One electron on the bare nuclei of C₃H₅F (SMILES C=CCF)

The 9 nuclei of C₃H₅F are fixed by this idealized Z-matrix, in bohr and degrees:
C1
C2 C1 2.55
C3 C2 2.85 C1 125
F4 C3 2.55 C2 112 C1 0
H5 C1 2.05 C2 121 C3 0
H6 C1 2.05 C2 121 C3 180
H7 C2 2.05 C1 119 H5 180
H8 C3 2.05 C2 110 C1 120
H9 C3 2.05 C2 110 C1 −120
One nonrelativistic electron in ℝ³ has H = −½Δ − Σ Zᵢ/rᵢ in atomic units. We enclose the deepest levels of this ion, C₃H₅F³¹⁺.

Bounds are rounded outwards (lower ones down, upper ones up). Percentages come from the printed numbers.

Near a nucleus Z, the other 8 attract by Φ + U₁ + U₂ + …, where the multipole Uₗ has the angular mean square (Mₗrˡ)²/(2l+1), so M₁ is the field. Its 1s level should be near e = −Z²/2 − Φ. Distances are shown rounded, but all sums use them unrounded.
C1: Φ = 6/2.55 + 6/4.79 + 9/5.28 + 2×1/2.05 + 1/3.97 + 2×1/6.10 ≈ 6.866, so e ≈ −24.866. The fields, 0.92 from C2, 0.32 from F4, 0.26 from C3, 0.24 from H5 and 4 more, combine to M₁ = 1.25; M₂ = 0.442 and M₃ = 0.204.
C2: Φ = 6/2.55 + 6/2.85 + 9/4.48 + 2×1/4.01 + 1/2.05 + 2×1/4.04 ≈ 7.949, so e ≈ −25.949. The fields, 0.92 from C1, 0.74 from C3, 0.45 from F4, 0.24 from H7 and 4 more, combine to M₁ = 0.994; M₂ = 0.483 and M₃ = 0.238.
C3: Φ = 6/4.79 + 6/2.85 + 9/2.55 + 1/5.27 + 1/6.65 + 1/4.18 + 2×1/2.05 ≈ 8.442, so e ≈ −26.442. The fields, 1.4 from F4, 0.74 from C2, 0.26 from C1, 0.24 from H8 and 4 more, combine to M₁ = 1.24; M₂ = 0.408 and M₃ = 0.330.
F4: Φ = 6/5.28 + 6/4.48 + 6/2.55 + 1/4.71 + 1/7.32 + 1/6.31 + 2×1/3.73 ≈ 5.873, so e ≈ −46.373. The fields, 0.92 from C3, 0.30 from C2, 0.22 from C1, 0.072 from H8 and 4 more, combine to M₁ = 1.47; M₂ = 0.415 and M₃ = 0.144.

Cutting space into disjoint balls and their exterior, with Neumann conditions, lowers every level. For a nucleus alone in a ball of radius d, the slopes of hydrogen's regular s and p solutions at Zd give floors, in units of Z²: F (d = 1.2) has its first two levels above −0.501×81 and −0.136×81; C (d = 0.9) has its first two levels above −0.504×36 and −0.183×36; H (d = 0.6) has no level under −2.557. In F4's ball the others attract by at most Σ Z/(distance − 1.2) ≈ 6/4.08 + 6/3.28 + 6/1.35 + 1/3.51 + 1/6.12 + 1/5.11 + 2×1/2.53, which rounds up to 9.2. The exterior's potential is harmonic, so it is lowest on some ball's surface. For each ball, here are that attraction, the floors under its first two levels, and the floor under the potential on its surface.
ball | others | first | second | surface
C1 | 9.7 | −27.9 | −16.3 | −16.4
C2 | 11.4 | −29.6 | −18.0 | −18.1
C3 | 12.6 | −30.8 | −19.2 | −19.3
F4 | 9.2 | −49.8 | −20.3 | −16.7
H8 (the worst H) | 10.8 | −13.4 | – | −12.5
So at most 4 levels lie under ρ = −20.3, set by F4's second level, and the ground energy is at least −49.8, against −512 for the united atom.

With that count, Temple's lower bound lies about σ²/(−20.3 − e) under the energy of a trial function with variance σ². A plain 1s has σ² ≈ M₁²/Z² + 9M₂²/2Z⁴ + 45M₃²/Z⁶. The factor 1 + Σ Uₗ(1/(lZ²) + r/((l+1)Z)), over l ≤ L, cancels those multipoles and gains about 9M₁²/4Z⁴ + 15M₂²/2Z⁶ + 525M₃²/8Z⁸.
C1: σ² ≈ 1.25²/36 + 0.442²/288 + 0.204²/1037 ≈ 0.044, and with every remainder bounded it is at most 0.045, costing 0.045/4.57 = 0.0098. Polarizing gains 0.0027 + 3.1×10⁻⁵ + 1.6×10⁻⁶, and leaves σ² ≤ 0.0011, 0.00015, 8.5×10⁻⁵ for L = 1, 2, 3.
C2: σ² ≈ 0.994²/36 + 0.483²/288 + 0.238²/1037 ≈ 0.028, and with every remainder bounded it is at most 0.029, costing 0.029/5.65 = 0.0051. Polarizing gains 0.0017 + 3.8×10⁻⁵ + 2.2×10⁻⁶, and leaves σ² ≤ 0.00097, 0.00011, 3.4×10⁻⁵ for L = 1, 2, 3.
C3: σ² ≈ 1.24²/36 + 0.408²/288 + 0.330²/1037 ≈ 0.043, and with every remainder bounded it is at most 0.045, costing 0.045/6.14 = 0.0073. Polarizing gains 0.0027 + 2.7×10⁻⁵ + 4.3×10⁻⁶, and leaves σ² ≤ 0.00092, 0.00024, 9.2×10⁻⁵ for L = 1, 2, 3.
F4: σ² ≈ 1.47²/81 + 0.415²/1458 + 0.144²/11810 ≈ 0.027, and with every remainder bounded it is at most 0.027, costing 0.027/26.1 = 0.0010. Polarizing gains 0.00074 + 2.4×10⁻⁶ + 3.2×10⁻⁸, and leaves σ² ≤ 0.00016, 6.6×10⁻⁶, 4.3×10⁻⁶ for L = 1, 2, 3.

Lehmann's method treats the 4 functions together: if (H−λ)(H−ρ) is negative on the span of m of them, m levels lie between λ and ρ. Terms between sites are bounded by Cauchy–Schwarz. This and Ritz's upper bounds take 0.5 s of interval arithmetic. The table has each level's enclosure without polarization, its widths before rounding as L grows, and the best enclosure.
level | near | L=0 | widths at L=1, 2, 3 | best | width/Φ
1 | F4 | [−46.3740, −46.3728] | 6×10⁻⁶, 2×10⁻⁷, 1×10⁻⁷ | [−46.3736318, −46.3736316] | 3×10⁻⁶%
2 | C3 | [−26.4492, −26.4418] | 0.0001, 4×10⁻⁵, 2×10⁻⁵ | [−26.44464, −26.44461] | 0.0004%
3 | C2 | [−25.9537, −25.9486] | 0.0002, 2×10⁻⁵, 7×10⁻⁶ | [−25.950381, −25.950373] | 0.0001%
4 | C1 | [−24.8761, −24.8663] | 0.0002, 3×10⁻⁵, 2×10⁻⁵ | [−24.86912, −24.86909] | 0.0004%

The C levels spread over at least 1.57, from C3 up to C1. To more digits C1's e is in [−24.8663564, −24.8663563], so level 4 lies between 0.00273 and 0.00277 below it. The balls' −49.8 was 7.4% too low.